Extinction rate of an epidemic with temporary immunity

Each site of an infinite chain is empty (0) or holds a particle (infected, I, or recovered and immune, R). Strings of adjacent sites change as follows:
I → R at rate 1
R → 0 at rate 0.75
I0 → II and 0I → II at rate 1 each
IR → II and RI → II at rate 1 each
Bound the gap α above the empty state: the supremum of the rates at which the mean particle number decays exponentially from every finite start.

Bounds are rounded outwards (lower ones down, upper ones up). The percentage width comes from the printed bounds.

Let [w] count the occurrences of a pattern w, with * for any site, and let a prime denote the expected rate of change. Empty sites can be eliminated, as in [I0] = [I] − [II] − [IR]. Then
[I]′ = [I] − 2[II]
[R]′ = [I] − 0.75[R] − [IR] − [RI]
[II]′ = 2[I] − 4[II] + 2[I*I] − 2[III]
[IR]′ = [II] − 2.75[IR] + [I*R] − [IIR] − [IRI]
[RI]′ = [II] − 2.75[RI] − [IRI] + [R*I] − [RII]

Lower bounds. These equations need not close. It is enough to find a combination F, at least a multiple of the particle number, with F′ ≤ −γF in every finite configuration; then α ≥ γ.
- F = 50[I] + [R] has F′ = 51[I] − 0.75[R] − 100[II] − [IR] − [RI]. On the configurations I, R, II, IR, RI, RR, −F′/F is −1.02, 0.75, −0.02, −0.97, −0.97, 0.75. In general −F′ + 1.02F = 1.77[R] + 100[II] + [IR] + [RI] ≥ 0, which does not show decay.
- F = 100[I] + [R] − 50[II] − [IR] − [RI] = 50[I] + [R] + [0I] + 49[I0] + 48[IR] has F′ = [I] − 0.75[R] − 2[II] + 1.75[IR] + 1.75[RI] − 100[I*I] − [I*R] + 100[III] + [IIR] + 2[IRI] − [R*I] + [RII]. On the configurations I, R, II, IR, RI, RR, −F′/F is −0.01, 0.75, 0, −0.02, −0.02, 0.75. In general −F′ + 0.03F = [0I] + [I0] + 2.5[II] + 0.78[RR] + 0.78[0R0] + 0.78[0RR] + 100[I0I] + [I0R] + 97.22[IRI] + [IRR] + [R0I] + 0.22[RRI] ≥ 0, which does not show decay.

Upper bounds. Ending the process once its particles span more than 2 sites only speeds the decay. The shapes I, R, II, IR, RI, RR then have the generator G = [[−3,1,2,0,0,0], [0,−0.75,0,0,0,0], [0,0,−4,1,1,0], [0.75,0,1,−3.75,0,1], [0.75,0,1,0,−3.75,1], [0,1.5,0,0,0,−1.5]]. The vector f = (12, 11, 8, 13, 13, 22) has −Gf = (9, 8.25, 6, 9.75, 9.75, 16.5) ≤ 0.750f, so α ≤ 0.750. Widths 1, 2, 3, 5, 7 with f optimized give 0.750, 0.750, 0.750, 0.558, 0.346 (the last in 2 s).

An F with F′ ≥ −γF likewise gives α ≤ γ. Linear programs over the patterns up to each length, verified in integers, give:
length | α ≥ | α ≤ | seconds
1 | fails (≈ −1.0) | 0.750 | 0.2
2 | none | 0.439 | 0.2
3 | 0.0863 | 0.299 | 0.3
4 | 0.111 | 0.237 | 0.6
5 | 0.121 | 0.203 | 5

So 0.121 ≤ α ≤ 0.203, a width of 40% of the upper bound. Of the lengths tried, 3 is the first to prove exponential extinction.